Rydberg blockade on a 9-site fragment of the face-centred cubic lattice, at detuning Δ = 3

Among 9 atoms, the blockaded pairs are 1–2, 1–3, 2–3, 3–4, 4–6, 4–7, 5–8, 5–9, 6–7, 6–9, 8–9. No such pair may be doubly excited. In units of half the Rabi frequency, H = −Σ σˣᵢ − Δk on the allowed configurations, where k counts excited atoms and Δ = 3. Bound the lowest energy E₀.

Bounds, including those on Hψ/ψ, ⟨k⟩ and the cliques' levels, are rounded outwards (lower ones down, upper ones up). Widths come from the printed bounds.

Keeping the blockade only inside the cliques {1,2,3}, {4,6,7}, {5,8,9} enlarges the space, which can only lower the energy. Each clique is then a superatom whose drive grows as √size, with lowest level −(3 + √(9 + 4×3))/2 > −3.792, so E₀ ≥ −3×3.792 = −11.376.

Off-diagonal elements are ≤ 0, so E₀ ≥ min Hψ/ψ for any ψ > 0 (Barta). The N(k) configurations with k excitations leave at most F(k) atoms free to be excited. Take ψ = 1.26ᵏ. Then Hψ/ψ (last column) is lowest for an excited set that leaves the most free:
k | N | such a set | its free atoms | F | −k/1.26 − 3k − 1.26F ≥
0 | 1 | {} | {1…9} | 9 | −11.34
1 | 9 | {1} | {4…9} | 6 | −11.36
2 | 25 | {1,4} | {5,8,9} | 3 | −11.37
3 | 21 | {1,4,5} | {} | 0 | −11.39
So this ψ gives E₀ ≥ −11.39. From above, ψ = 1.4ᵏ weights the rows by N×1.96ᵏ ≈ 1, 17.6, 96.0, 158. The unrounded weights give ⟨k⟩ ≥ 2.507, so E₀ ≤ −(3 + 2/1.4)⟨k⟩ ≤ −11.10.

Now let ψ be any function of k. Barta gives E₀ ≥ −11.38 if every ratio r(k) = ψ(k+1)/ψ(k) has F(k)r(k) ≤ 11.38 − 3k − k/r(k−1). Rounding each down:
  r(0) = 11.38/9 → 1.264
  r(1) = (11.38 − 3 − 1/1.264)/6 → 1.264
  r(2) = (11.38 − 6 − 2/1.264)/3 → 1.265
and finally 11.38 − 9 − 3/1.265 ≈ 0.0085 ≥ 0. This is a tridiagonal eigenproblem with squared off-diagonals (k+1)F(k) = 9, 12, 9. Rayleigh's upper bound replaces F(k) by its mean (k+1)N(k+1)/N(k), giving 9, 2²×25/9 ≈ 11.1, 3²×21/25 ≈ 7.56.

Barta's and Rayleigh's bounds, each optimized separately, with parameters counted after symmetry and widths relative to the 2.1815 that driving provably gains below −9:
  ψ(k), from the two tridiagonal eigenvalues (3 parameters): [−11.3739, −11.1082], 12%
  a factor per excited atom (4 parameters): [−11.3739, −11.1594], 9.8%
  × a function of k (6 parameters): [−11.3739, −11.1601], 9.8%
  × a factor per free atom (8 parameters): [−11.2175, −11.1809], 1.7%
  × second-neighbour pair factors (9 parameters): [−11.2159, −11.1810], 1.6%
  eigenvector (all 56 configurations): [−11.1816, −11.1815]

Eigenvectors also give E₀ ≥ −10.5621 at Δ = 2.75 and −11.8131 at 3.25. By concavity in Δ, the ground state's ⟨k⟩ lies between 4(11.1815 − 10.5621) = 2.4776 and 4(11.8131 − 11.1815) = 2.5264. So a measurement finds one of the 21 maximum independent sets with probability ≥ ⟨k⟩ − 2 ≥ 0.4776 (numerically 0.58).